Handy–Bessis bounds for the well cosh 2x + 10 cosh x

A particle on the whole line has H = p² + V, with V = cosh 2x + 10 cosh x and ħ = 2m = 1. Bound the lowest level, E₀.

Bounds, including derived ones, are rounded outwards (lower ones down, upper ones up). Widths and widening factors come from the printed numbers.

In z = eˣ the potential is 0.5z² + 5z + 5z⁻¹ + 0.5z⁻², and a prime is d/dx = z d/dz. The lowest state has no node, so μₜ = ∫zᵗψ dx are the moments of a positive measure. For a test function h, (H − E)h = R with
  R = −h″ + (0.5z² + 5z + 5z⁻¹ + 0.5z⁻² − E)h.
At E = E₀, ∫Rψ dx = 0. Taking h = zᵗ for any integer t gives
  0.5μₜ₊₂ + 5μₜ₊₁ − [t² + E]μₜ + 5μₜ₋₁ + 0.5μₜ₋₂ = 0
With μ₀ = 1 and μ₋ₜ = μₜ, in terms of E and μ₁,
  μ₂ = E − 10μ₁
  μ₃ = −10 − 10E + 101μ₁ + 2Eμ₁
  μ₄ = 99 + 108E + 2E² − 1100μ₁ − 40Eμ₁
  μ₅ = −1170 − 1290E − 40E² + 12917μ₁ + 638Eμ₁ + 4E²μ₁
  μ₆ = 14968 + 16653E + 680E² + 4E³ − 165370μ₁ − 9880Eμ₁ − 120E²μ₁

Their Hankel matrix must be positive, also when weighted by z. Where that fails, some h has R > 0, which the integral above forbids at E₀. At E = 12,
  h = z² − 8z + 20.8 − 8z⁻¹ + z⁻²
  h″ = 4z² − 8z − 8z⁻¹ + 4z⁻²
  R = 0.5z⁴ + z³ − 45.6z² + 209z − 328.6 + 209z⁻¹ − 45.6z⁻² + z⁻³ + 0.5z⁻⁴
R is positive for z > 0, with minimum 1.2 at z ≈ 1.00. As h > 0 too, the local energy E + R/h exceeds E, and E₀ > 12 (Barta).
At E = 13.7,
  h = z⁸ − 50z⁷ + 1100z⁶ − 13840z⁵ + 109700z⁴ − 570000z³ + 1958600z² − 4356100z + 5893200 − 4356100z⁻¹ + 1958600z⁻² − 570000z⁻³ + 109700z⁻⁴ − 13840z⁻⁵ + 1100z⁻⁶ − 50z⁻⁷ + z⁻⁸
  h″ = 64z⁸ − 2450z⁷ + 39600z⁶ − 346000z⁵ + 1755200z⁴ − 5130000z³ + 7834400z² − 4356100z − 4356100z⁻¹ + 7834400z⁻² − 5130000z⁻³ + 1755200z⁻⁴ − 346000z⁻⁵ + 39600z⁻⁶ − 2450z⁻⁷ + 64z⁻⁸
  R = 0.5z¹⁰ − 20z⁹ + 222.3z⁸ + 1720z⁷ − 69269.5z⁶ + 804583z⁵ − 5197440z⁴ + 21095530z³ − 56296270z² + 100830620z − 122339240 + 100830620z⁻¹ − 56296270z⁻² + 21095530z⁻³ − 5197440z⁻⁴ + 804583z⁻⁵ − 69269.5z⁻⁶ + 1720z⁻⁷ + 222.3z⁻⁸ − 20z⁻⁹ + 0.5z⁻¹⁰
R is positive for z > 0, with minimum 110 at z ≈ 1.00. Also h > 0, so E₀ > 13.7.
At E = 16,
  h = z³ − 13z² + 62z − 114 + 62z⁻¹ − 13z⁻² + z⁻³
  h″ = 9z³ − 52z² + 62z + 62z⁻¹ − 52z⁻² + 9z⁻³
  R = 0.5z⁵ − 1.5z⁴ − 59z³ + 518z² − 1657.5z + 2431 − 1657.5z⁻¹ + 518z⁻² − 59z⁻³ − 1.5z⁻⁴ + 0.5z⁻⁵
R is positive for z > 0, with minimum 1.1 at z ≈ 0.486 and 2.06. Here h changes sign at z ≈ 0.361 and 2.77. Kept only where h < 0, so that hR < 0, the test function is a trial state of energy below E, so E₀ < 16.
At E = 13.9,
  h = z⁷ − 50z⁶ + 1030z⁵ − 11400z⁴ + 75000z³ − 303700z² + 750400z − 1059800 + 750400z⁻¹ − 303700z⁻² + 75000z⁻³ − 11400z⁻⁴ + 1030z⁻⁵ − 50z⁻⁶ + z⁻⁷
  h″ = 49z⁷ − 1800z⁶ + 25750z⁵ − 182400z⁴ + 675000z³ − 1214800z² + 750400z + 750400z⁻¹ − 1214800z⁻² + 675000z⁻³ − 182400z⁻⁴ + 25750z⁻⁵ − 1800z⁻⁶ + 49z⁻⁷
  R = 0.5z⁹ − 20z⁸ + 202.1z⁷ + 1950z⁶ − 59816.5z⁵ + 569135z⁴ − 2917285z³ + 9027630z² − 17585760z + 21931520 − 17585760z⁻¹ + 9027630z⁻² − 2917285z⁻³ + 569135z⁻⁴ − 59816.5z⁻⁵ + 1950z⁻⁶ + 202.1z⁻⁷ − 20z⁻⁸ + 0.5z⁻⁹
R is positive for z > 0, with minimum 120 at z ≈ 0.644 and 1.55. Here h changes sign at z ≈ 0.254 and 3.94, so E₀ < 13.9.
The table has the best bounds found as more moments are used, each with an exactly checked h. Diagonalization guides the search for E. The interval's width is relative to the first excitation energy, E₁ − E₀ ≈ 5.74.

moments | matrix size | E₀ | width | seconds
z⁻² to z² | 3 | ≥ 10.9 | — | 0.01
z⁻³ to z³ | 4 | ≥ 10.9 | — | 0.01
z⁻⁴ to z⁴ | 5 | ≥ 12.5 | — | 0.02
z⁻⁵ to z⁵ | 6 | [12.5, 15.6] | 0.54 | 0.02
z⁻⁶ to z⁶ | 7 | [13.29, 15.6] | 0.40 | 0.02
z⁻⁷ to z⁷ | 8 | [13.29, 14.12] | 0.14 | 0.03
z⁻⁸ to z⁸ | 9 | [13.60, 14.12] | 0.091 | 0.03
z⁻¹⁰ to z¹⁰ | 11 | [13.712, 13.86] | 0.026 | 0.05
z⁻¹² to z¹² | 13 | [13.745, 13.789] | 0.0077 | 0.06
z⁻¹⁴ to z¹⁴ | 15 | [13.755, 13.770] | 0.0026 | 0.09
z⁻¹⁶ to z¹⁶ | 17 | [13.7586, 13.7633] | 8.2×10⁻⁴ | 0.1

With moments from z⁻⁸ to z⁸: leaving out the matrix weighted by z widens the interval to [10.3, 19.6], by a factor of 18.

Let E* be the lowest level for V = cosh 2x + 5 cosh x. With test functions h,
  R = −h″ + (0.5z² + 2.5z + 2.5z⁻¹ + 0.5z⁻² − E)h
  0.5μₜ₊₂ + 2.5μₜ₊₁ − [t² + E]μₜ + 2.5μₜ₋₁ + 0.5μₜ₋₂ = 0
  μ₂ = E − 5μ₁
  μ₃ = −5 − 5E + 26μ₁ + 2Eμ₁
  μ₄ = 24 + 33E + 2E² − 175μ₁ − 20Eμ₁
At E = 8.1,
  h = z⁶ − 40z⁵ + 660z⁴ − 5750z³ + 28800z² − 83200z + 128680 − 83200z⁻¹ + 28800z⁻² − 5750z⁻³ + 660z⁻⁴ − 40z⁻⁵ + z⁻⁶
  h″ = 36z⁶ − 1000z⁵ + 10560z⁴ − 51750z³ + 115200z² − 83200z − 83200z⁻¹ + 115200z⁻² − 51750z⁻³ + 10560z⁻⁴ − 1000z⁻⁵ + 36z⁻⁶
  R = 0.5z⁸ − 17.5z⁷ + 185.9z⁶ + 101.5z⁵ − 15980.5z⁴ + 130355z³ − 506185z² + 1106345z − 1429508 + 1106345z⁻¹ − 506185z⁻² + 130355z⁻³ − 15980.5z⁻⁴ + 101.5z⁻⁵ + 185.9z⁻⁶ − 17.5z⁻⁷ + 0.5z⁻⁸
R is positive for z > 0, with minimum 100 at z ≈ 1.00. Also h > 0, so E* > 8.1.
At E = 8.7,
  h = z⁵ − 30z⁴ + 370z³ − 2300z² + 7600z − 12310 + 7600z⁻¹ − 2300z⁻² + 370z⁻³ − 30z⁻⁴ + z⁻⁵
  h″ = 25z⁵ − 480z⁴ + 3330z³ − 9200z² + 7600z + 7600z⁻¹ − 9200z⁻² + 3330z⁻³ − 480z⁻⁴ + 25z⁻⁵
  R = 0.5z⁷ − 12.5z⁶ + 76.3z⁵ + 518.5z⁴ − 8573.5z³ + 42965z² − 106260z + 142797 − 106260z⁻¹ + 42965z⁻² − 8573.5z⁻³ + 518.5z⁻⁴ + 76.3z⁻⁵ − 12.5z⁻⁶ + 0.5z⁻⁷
R is positive for z > 0, with minimum 16 at z ≈ 0.603 and 1.66. Here h changes sign at z ≈ 0.283 and 3.53, so E* < 8.7.
Moments from z⁻¹⁶ to z¹⁶ put E* in [8.2617, 8.2649], and E* − E₀ in [−5.5016, −5.4937].